SiH₃ torsion in 1,1,1-trifluorodisilane: the A–E splitting

The SiH₃ group of 1,1,1-trifluorodisilane (SMILES F[Si](F)(F)[SiH3]) turns about its Si–Si bond. In cm⁻¹, on 2π-periodic functions,

H = −2.94 d²/dφ² + V, V = 274(1 − cos 3φ)/2 + 3(1 − cos 6φ)/2.

V was fitted to MP2/def2-TZVP energies along a relaxed scan, and F = 2.94 comes from the reduced moment of inertia; the rounded numbers define H.

H mixes the waves exp(imφ) only within a class of m modulo 3. Let E_A and E_E be the lowest levels for m ≡ 0 and m ≡ 1, and bound δ = E_E − E_A. All claims are about this model, not about experiment.

Bounds, including derived ones, are rounded outwards (lower ones down, upper ones up). Widths, ratios and the difference of two Ritz values come from the printed numbers.

With c = cos 3φ, V = 140 − 137c − 3c² ≥ 0. The positive function exp(bc) has local energy Hψ/ψ = V + 26.46(bc − b²(1 − c²)). At b = 1.5 that is 80.465 − 97.31c + 56.535c², least at c = 0.861, so by Barta's inequality both levels are at least 38.59.

In plane waves the diagonal is 2.94m² + 138.5, and m is coupled to m ± 3 by −68.5 and to m ± 6 by −0.75. For E_E keep the 5 waves m = −5, −2, 1, 4, 7, whose diagonal entries are 212, 150.26, 141.44, 185.54, 282.56. The lowest eigenvector of this block is about (0.239, 0.583, 0.670, 0.378, 0.110), and gives E_E ≤ 42.89.

Since V ≥ 0 and E_E ≤ 42.9, on the omitted waves H − E_E is at least the diagonal matrix 2.94m² − 42.9, which is 145.26 at m = −8, 251.1 at m = 10, 312.84 at m = −11 and 453.96 at m = 13, and larger beyond. Eliminating them (a Schur complement) therefore takes at most Σₘ H_am H_mb/(2.94m² − 42.9) from the block, as a matrix in a and b. The corners lose 68.5²/145.26 + 0.75²/312.84 = 32.304 at m = −5 and 68.5²/251.1 + 0.75²/453.96 = 18.688 at m = 7; the off-diagonal entries beside them lose 0.354 and 0.205, and the diagonal loses 0.00387 at m = −2 and 0.00224 at m = 4. With 40.24 subtracted from its diagonal, the lowered block has the positive pivots 139.5, 76.02, 38.80, 21.96, 0.19. So E_E ≥ 40.24.

Keeping more waves of least |m| in each class gives:

waves | E_A | E_E | δ | width/final δ | time
1 | ≤ 138.5 | ≤ 141.5 | no bound | – | 1 ms
3 | [2, 54] | [−130, 56] | [−184, 54] | 140000 | 5 ms
5 | [40.89, 42.49] | [40.24, 42.89] | [−2.3, 2.0] | 2600 | 10 ms
7 | [41.564, 41.605] | [41.552, 41.632] | [−0.06, 0.07] | 78 | 20 ms
9 | [41.57479, 41.57532] | [41.5763, 41.5776] | [0.0009, 0.0029] | 1.2 | 40 ms
11 | [41.5748904, 41.5748941] | [41.576550, 41.576561] | [0.001655, 0.001671] | 0.0096 | 50 ms
13 | [41.574890923, 41.574890939] | [41.576551512, 41.576551563] | [0.001660573, 0.001660640] | 4.0×10⁻⁵ | 80 ms

With 1 wave the omitted floor, 26.46 at |m| = 3, is not above the rounded upper bound 138.5, so E_A has no Schur bound. Barta's bound misses E_A by 3.0, or 1800 times δ, and the Schur bound overtakes it with 5 waves. The two levels' brackets separate with 9 waves. The difference of two Ritz values is no bound: with 7 waves it is 0.027. For 1,1,1-trifluorodisilane the splitting is 49.782 to 49.785 MHz, 0.000565 of the free rotor's value 2.94 cm⁻¹.

Changing one thing at a time:

change | waves | E_A | δ | lower end/0.001660573
SiD₃ (F = 1.54) | 17 | [30.483, 30.484] | [1.026×10⁻⁵, 1.027×10⁻⁵] | 0.00618
SiT₃ (F = 1.07) | 21 | [25.550, 25.551] | [2.647×10⁻⁷, 2.648×10⁻⁷] | 0.000159
cos 6φ term dropped | 13 | [40.845, 40.846] | [0.00174483, 0.00174487] | 1.05
coefficient 274 lowered to 230 | 13 | [38.046, 38.047] | [0.004245, 0.004246] | 2.56
coefficient 274 raised to 320 | 15 | [44.975, 44.976] | [0.0006651, 0.0006652] | 0.401

Without the term in cos 6φ H is Mathieu's operator with q = 274/26.46 ≈ 10.3553. The deep-well formula 158.76·√(2/π)·q^(3/4)·exp(−4√q) gives 0.001879, which is 1.08 times the certified 0.00174483.

Gaps and ratios use the printed bounds unless stated. Intermediate decimals and uncertified values are each rounded from full precision. The final splitting is the row with 13 waves.